The quantum defect of the 1s ns series around a charge 4 with an inner muon

In atomic units and in the continuum, with a fixed centre, H = p₁²/414 + p₂²/2 − 4/r₁ − 4/r₂ + 1/r₁₂. Write its levels with L = 0 and even parity as −1656 + εₙ, for n = 1, 2, …, and bound εₙ.

Final and intermediate bounds are rounded outwards (lower ones down, upper ones up), with their coefficients rounded in the safe direction. Gaps come from the printed bounds.

1. Projection. Let P put particle 1 in e^(−828r), at −1656. States orthogonal to P lie above −414 − 8 = −422 even without repulsion. As ⟨r₁²⟩ = 1/228528 ≤ 0.00210², Pr₁₂P ≤ √(r² + 0.00210²)P, with r = r₂. By Cauchy–Schwarz 1/r₁₂ ≥ P(Pr₁₂P)⁻¹P, so the εₙ lie above the s levels of V = −4/r + 1/√(r² + 0.00210²).

2. Tangents. With y = r/0.00210, the repulsion is 0.0021f(y)/r², where f = y²/√(1 + y²). Its slope y(y² + 2)/(1 + y²)^(3/2) rises until y = √2 and then stays above 1, so f lies above its tangents of slope at most 1, whose coefficients are rounded down here. Each gives a Coulomb potential with a 1/r² term, which is solved by lowering ℓ and n by some δ. The rows include the best of six tangents tried.
At y = 8/15, the line 0.836y − 0.196 gives V ≥ −3.164/r − 0.000412/r², δ = 0.5 − √(0.5² − 0.000824) ≤ 0.000825 and ε₁ ≥ −3.164²/(2·0.999175²) ≥ −5.0138.
At y = 3/4, the line 0.984y − 0.288 gives V ≥ −3.016/r − 0.000605/r², δ = 0.5 − √(0.5² − 0.00121) ≤ 0.00122 and ε₁ ≥ −3.016²/(2·0.99878²) ≥ −4.5593.
At y² = (√5 − 1)/2, the line y − 0.301 gives V ≥ −3/r − 0.000633/r², δ = 0.5 − √(0.5² − 0.001266) ≤ 0.00127 and ε₁ ≥ −3²/(2·0.99873²) ≥ −4.5115.

3. Trial states. The cloud of e^(−828r) has the potential 1/r − (828 + 1/r)e^(−1656r) < 1/r. So outer orbitals of charge 3 give εₙ ≤ −9/(2n²), by min–max. In particular ε₁ ≤ −9/2 = −4.5.

Result: −4.5115 ≤ ε₁ ≤ −4.5. Relative to the fully screened binding energy, 9/2, the gaps are 11.4% (slope 0.836), 1.3% (slope 0.984) and 0.26% (slope 1). Higher up, with the best of these lines each time:
−1.1265 ≤ −3²/(2·1.99873²) ≤ ε₂ ≤ −9/8 = −1.125
−0.50043 ≤ −3²/(2·2.99873²) ≤ ε₃ ≤ −1/2 = −0.5
−0.180092 ≤ −3²/(2·4.99873²) ≤ ε₅ ≤ −9/50 = −0.18
−0.0112515 ≤ −3²/(2·19.99873²) ≤ ε₂₀ ≤ −9/800 = −0.01125
Every member's quantum defect lies between 0 and 0.00127.